Two strictly correlated electrons in a dot of 9 squares

In the continuous plane, the density ρ is constant on unit squares, listed with their lowest corners: A (0,0) 0.15, B (1,0) 0.3, C (2,0) 0.3, D (0,1) 0.3, E (1,1) 0.1, F (2,1) 0.25, G (1,2) 0.15, H (2,2) 0.35, J (1,3) 0.1. Pairs at distance d repel with w = 1/d. V is the least mean repulsion of any plan, a joint distribution of the 2 positions with density ρ.

Bounds on V are rounded outwards (lower ones down, upper ones up). Gaps come from the printed numbers.

With ∫rρ = (3.45, 2.95) and ∫r²ρ ≈ 13.53, the mean d² of a pair is at most about 2(13.53 − 20.61/2) = 6.45, which would need a fixed centre of mass. As w is falling and convex in d², V ≥ 0.393.

A plan on cell centres becomes a continuous one, with the same distances, when all particles slide together across their cells. This one gives V ≤ 0.456:
probability | cells | d² | repulsion, rounded
0.1 | AF | 5 | 0.447
0.05 | AH | 8 | 0.354
0.3 | BH | 5 | 0.447
0.15 | CD | 5 | 0.447
0.15 | CG | 5 | 0.447
0.15 | DF | 4 | 0.500
0.1 | EJ | 4 | 0.500

For a lower bound, take any plan and round each coordinate up or down at random, independently and without bias, to a mesh of spacing h. That adds a variance of h²/6 on average, so if w″ ≤ κ the repulsion rises by at most κh²/6 for each pair and axis, or κh²/3 in all. Lowering 1/d to (3c² − d²)/(2c³) for d < c makes κ = 2/c³. Whatever the plan, each cell's weight goes equally to its corners, giving node occupations m. So for any potential u on the nodes, the rounded plan costs at least the mesh bound, Σmu + min(repulsion − Σu), minimized over all their configurations. For h = 1 and c = 2.5, with an optimal u rounded:
y = 0, x = 0, 1, 2, 3: m = 0.0375, 0.1125, 0.15, 0.075; u = 0.069, 0.156, 0.173, 0.101
y = 1, x = 0, 1, 2, 3: m = 0.1125, 0.2125, 0.2375, 0.1375; u = 0.128, 0.252, 0.284, 0.173
y = 2, x = 0, 1, 2, 3: m = 0.075, 0.1375, 0.2125, 0.15; u = 0.111, 0.22, 0.252, 0.156
y = 3, x = 1, 2, 3: m = 0.0625, 0.15, 0.0875; u = 0.111, 0.128, 0.069
y = 4, x = 1, 2: m = 0.025, 0.025; u = 0, 0.017
Rounded down, Σmu is 0.3609 and the minimum is 0.032, with particles at (1, 0) and (2, 2).

Finer meshes, with upper bounds from sliding plans across cells of side h (the best of which stands for V in gap/V), give
h | nodes | c | mesh bound | κh²/3, rounded up | V ≥ | V ≤ | gap/V | time
1 | 17 | 2.5 | 0.392 | 0.043 | 0.349 | 0.456 | 25% | 0.02 s
1/2 | 51 | 2.3 | 0.411 | 0.014 | 0.397 | 0.431 | 8.1% | 0.02 s
1/3 | 103 | 2.3 | 0.4147 | 0.0061 | 0.4086 | 0.4257 | 4.0% | 0.04 s
1/4 | 173 | 2.3 | 0.4155 | 0.0035 | 0.4120 | 0.4240 | 2.8% | 0.08 s
1/6 | 367 | 2.2 | 0.4184 | 0.0018 | 0.4166 | 0.4228 | 1.5% | 0.2 s
1/8 | 633 | 2.2 | 0.4186 | 0.0010 | 0.4176 | 0.4223 | 1.1% | 0.6 s

Averages over the finest plan (uncertified):
one electron in | its partner's position | distance
A, around (0.5, 0.5) | (2.4, 1.9) | 2.4
B, around (1.5, 0.5) | (2.3, 2.7) | 2.4
C, around (2.5, 0.5) | (1.1, 2.2) | 2.3
D, around (0.5, 1.5) | (2.7, 1.2) | 2.3
E, around (1.5, 1.5) | (2.3, 1.5) | 2.3
F, around (2.5, 1.5) | (0.4, 1.3) | 2.4
G, around (1.5, 2.5) | (2.2, 0.3) | 2.4
H, around (2.5, 2.5) | (1.2, 0.6) | 2.4
J, around (1.5, 3.5) | (1.9, 1.0) | 2.6